Zero-point energy of ¹²C³⁵Cl⁺ from local energies

The ¹Σ⁺ state of ¹²C³⁵Cl⁺, not rotating, is modelled in cm⁻¹ on the whole line by

H = −7.548 d²/dx² + V, V = 45830y² + 2100y³ + 3800y⁴, y = 1 − e⁻ˣ < 1.

Here x = 2(r − 1.545) for a bond length r in Å, and the reduced mass 8.9341 u gives the kinetic coefficient K = 7.548. V was fitted to CCSD(T)/def2-TZVPP energies from 1.34 to 1.87 Å (rms error 9 cm⁻¹ about its unrounded minimum) and made to keep a single well outside that range; the rounded numbers define H.

Enclose the lowest eigenvalue E₀, and test the spectroscopic formulas for ¹²C³⁵Cl⁺ against it. All claims are about this model, not about experiment.

Bounds, including any figure marked "at least", are rounded outwards (lower ones down, upper ones up). Slacks and percentages come from the printed numbers.

Expanding, V = 45830(x² − 0.9542x³ + 0.5975x⁴ + …). Perturbation theory then gives levels Y₀₀ + ωₑ(v + ½) − ωₑxₑ(v + ½)², with ωₑ = 2√(7.548·45830) = 1176.30751, ωₑxₑ = 6.12016 and Dunham's constant Y₀₀ = 0.18799.

A Morse curve D(y − η)² has levels (2v + 1)√(KD)(1 − η) − K(v + ½)². With D = 45601 and η = −0.00019, V minus that curve is about −0.001646 − 17.33y + 229y² + 2100y³ + 3800y⁴, which is at least −0.26 (lowest at y = 0.027). So

E₀ ≥ √(7.548·45601)·1.00019 − 7.548/4 − 0.26 ≥ 584.6.

For A = d/dx + W(y), H = K A†A + U with U = V − KW² + K(1 − y)dW/dy, so E₀ ≥ min U. A linear W repeats the Morse comparison. A term wy² in W would cancel the 2100y³ at w ≈ 1.78, and keeps U bounded below for |w| < √(3800/7.548) = 22.4. Take

W = −0.47714 + 77.95y + 1.78y²,
U ≈ 586.648 − 0.02924y − 47.23y² + 5.415y³ + 3776y⁴.

U has minima 586.500 at y = −0.079 and 586.501 at y = 0.079, so E₀ ≥ 586.50. That removes 86% of the Morse bound's slack. It is still 0.31 under the best upper bound below, 586.809446. In an uncertified grid solution the discarded K⟨A†A⟩ accounts for 0.00047 cm⁻¹, and the rest is the mean of U above the bound.

From above, take φ = exp(−77.53x − 78e⁻ˣ). Integrating by parts, 156⟨yⁿ⁺¹⟩ = (0.94 − n)⟨yⁿ⟩ + n⟨yⁿ⁻¹⟩, so ⟨y⟩ = 0.006026, ⟨y²⟩ = 0.0064079389, ⟨y³⟩ = 3.371×10⁻⁵ and ⟨y⁴⟩ = 0.00012278. The kinetic energy is 7.548·77.53/2, and

E₀ ≤ ⟨H⟩ ≈ 292.59822 + 293.67584 + 0.07079 + 0.46658, at most 586.8115.

The local energy Hφ/φ ≈ 587.08 − 35.32y − 92.03y² + 2100y³ + 3800y⁴ has variance σ² = 6.4068. Also V ≥ 45700(y + 0.0005)² − 2, which puts E₁ above 1743. Temple's inequality, E₀ ≥ ⟨H⟩ − σ²/(E₁ − ⟨H⟩), then lowers ⟨H⟩ by 6.4068/(1743 − 586.8115) ≈ 0.00554, to E₀ ≥ 586.8058.

Now multiply φ by a polynomial F(y). Any positive ψ gives Barta's bound E₀ ≥ min Hψ/ψ, which is the factorization with W = −ψ′/ψ; a linear program chooses F for it. Temple's bound uses the F of lowest energy (Ritz's). Each slack is the distance below 586.809446, relative to the anharmonic shift |E₀ − ωₑ/2| = 1.34.

degree ≤ | Barta | slack | Temple | slack | Ritz (upper) | time
0 | 548.1 | 2890% | 586.8058 | 0.27% | 586.8115 | 200 ms
2 | 585.1 | 128% | 586.8058 | 0.27% | 586.8114 | 400 ms
4 | 586.33 | 36% | 586.809419 | 0.0020% | 586.809453 | 400 ms
6 | 586.784 | 1.9% | 586.809445 | 7.5×10⁻⁵% | 586.809446 | 700 ms
8 | 586.80872 | 0.054% | 586.809445 | 7.5×10⁻⁵% | 586.809446 | 2.5 s

Barta's certificate for degree ≤ 6 is F = 1 + 0.00771y + 0.0195y² − 0.5701y³ − 1.243y⁴ − 0.74y⁵ + 1.53y⁶. Its local energy dips to 586.7847 at y = −0.164, 586.7842 at y = −0.017 and 586.7841 at y = 0.117, while φ has an rms width of 0.080 in y. Sturm's theorem shows that neither F nor (H − 586.784)(Fφ)/φ has a root with y ≤ 1.

Barta's bound passes Temple's for φ alone at degree 8. For ¹²C³⁵Cl⁺ the best enclosure is 586.809445 ≤ E₀ ≤ 586.809446 cm⁻¹. Hence ωₑ/2 = 588.15 is too high by at least 1.3, ωₑ/2 − ωₑxₑ/4 = 586.624 is too low by at least 0.18 and ωₑ/2 − ωₑxₑ/4 + Y₀₀ = 586.81171 is too high by at least 0.0022.

Gaps and ratios use the printed bounds unless stated. Intermediate decimals and uncertified values are each rounded from full precision. The final lower bound is the table's at degree 6, and the worked certificates are lower rungs.